Electron capture from hydrogen (n = 2) into P¹⁴⁺ (n = 17)

An electron in ℝ³ has H = −½Δ − 15/r_A − 1/r_B in atomic units, with A and B fixed R apart. In ξ = (r_A+r_B)/R and η = (r_B−r_A)/R, the level 17vπ of PH¹⁵⁺ has axial angular momentum m = 1, no node in ξ and 15 nodes in η, and 18wπ has one more in η (the names are those of the united atom). How close do their energies E come for 45 ≤ R ≤ 55?

Bounds are rounded outwards (lower ones down, upper ones up). Percentages and the tables' bounds on the gap come from the printed numbers.

A's n = 17 parabolic state with n₁ = 0, n₂ = 15 has E ≈ −0.3893 − 1/R − 51/(2R²) − 682.0/R³, and B's n = 2 state with n₂ = 0 has E ≈ −1/8 − 15/R + 90/R³. To order 1/R these uncertified curves meet at 14/(611/2312) = 53.0, and with all their terms at 49.9. Their combinations have 15 + 0 = 15 or 16 nodes in η.

With E = −2p²/R², 2r_Ar_B(H−E) is the sum of X = −∂(ξ²−1)∂ + 1/(ξ²−1) + p²(ξ²−1) − 16Rξ on ξ > 1 and Y = −∂(1−η²)∂ + 1/(1−η²) + p²(1−η²) − 14Rη on |η| < 1. Both levels use X's lowest eigenvalue α, with Y's 16th or 17th β. Those never coincide, so 17vπ and 18wπ can't cross. As α + β grows with p and vanishes at a level, the level is above a trial energy exactly when α + β > 0 there. On Laguerre and Legendre series, X and Y are diagonal plus a sum of squares. Dropping the squares beyond a cut gives exact floors under α and β, and zeroing the coefficients beyond it gives ceilings.
At R = 49.1 and p = 22.9, 17vπ has α ≤ −734.3 and β ≤ 733.6, so α + β ≤ −0.7, and 18wπ has α ≥ −734.4 and β ≥ 736.4, so α + β ≥ 2. In Y, 524.4(1−η²) − 687.4η crests at η = −0.66 with the value 749.7, 16.2 above 17vπ's β ≈ 733.5, so the electron has to tunnel from B to A.

At 49.1, cuts at N Laguerre and L Legendre terms give:
N | L | 17vπ | 18wπ | apart by at least | time
3 | 29 | [−1.05, −0.41] | [−0.87, −0.38] | overlap | 30 ms
4 | 32 | [−0.676, −0.433] | [−0.587, −0.407] | overlap | 30 ms
4 | 35 | [−0.532, −0.433] | [−0.485, −0.423] | overlap | 40 ms
4 | 38 | [−0.4408, −0.4352] | [−0.4339, −0.4305] | 0.0013 | 40 ms
4 | 41 | [−0.4369, −0.4360] | [−0.4325, −0.4314] | 0.0035 | 40 ms
5 | 45 | [−0.43611, −0.43609] | [−0.43146, −0.43144] | 0.00463 | 40 ms

From 45 to 55 the two trade places. The last column has each one's probability (uncertified) of being on B's side of the crest in Y's potential.
R | 17vπ | 18wπ | gap ≤ | on B
45 | [−0.463, −0.462] | [−0.444, −0.443] | 0.020 | 0.86, 0.14
47 | [−0.449, −0.448] | [−0.438, −0.437] | 0.012 | 0.81, 0.17
48.5 | [−0.4391, −0.4390] | [−0.4337, −0.4336] | 0.0055 | 0.58, 0.39
49.1 | [−0.436098, −0.436097] | [−0.431448, −0.431447] | 0.00466 | 0.35, 0.63
50 | [−0.4331, −0.4330] | [−0.4270, −0.4269] | 0.0062 | 0.09, 0.88
52 | [−0.429, −0.428] | [−0.416, −0.415] | 0.014 | 0.01, 0.96
55 | [−0.425, −0.424] | [−0.400, −0.399] | 0.026 | <0.01, 0.97

A table says nothing between its rows, but the product RE falls as R grows, by the virial theorem. So on a stretch [x, y] the gap is at least (y × 18wπ's floor at y − x × 17vπ's ceiling at x)/y. For instance,
on [52.3, 55], (52.3×0.428 − 55×0.4)/55 ≥ 0.00698;
on [50.9, 52.3], (50.9×0.43 − 52.3×0.414)/52.3 ≥ 0.00448;
on [50.14, 50.9], (50.14×0.4327 − 50.9×0.4219)/50.9 ≥ 0.00433;
on [49.36, 49.68], (49.36×0.435 − 49.68×0.4287)/49.68 ≥ 0.00349;
on [49.09, 49.36], (49.09×0.4361 − 49.36×0.4303)/49.36 ≥ 0.00341;
on [48.81, 49.09], (48.81×0.4374 − 49.09×0.4315)/49.09 ≥ 0.00340;
on [46.8, 47.88], (46.8×0.4498 − 47.88×0.4356)/47.88 ≥ 0.00405;
on [45, 46.8], (45×0.4627 − 46.8×0.4384)/46.8 ≥ 0.00650.
11 stretches prove a gap of at least 0.00300, 24 stretches (1.3 s) prove 0.00430, and 51 stretches (2.8 s) prove 0.00458. So the least gap is in [0.00458, 0.00466], which fixes it to 1.7%; its top end is 3.7% of hydrogen's n = 2 binding energy.

The slopes of the two series differ by 14/R² − 51/R³ − 2316/R⁴ = 0.00498 at R = 49.1. With that, Landau–Zener theory (no bound) gives even odds of capture in one passage at the radial speed π(0.00466)²/(2 ln 2 × 0.00498) = 0.0099.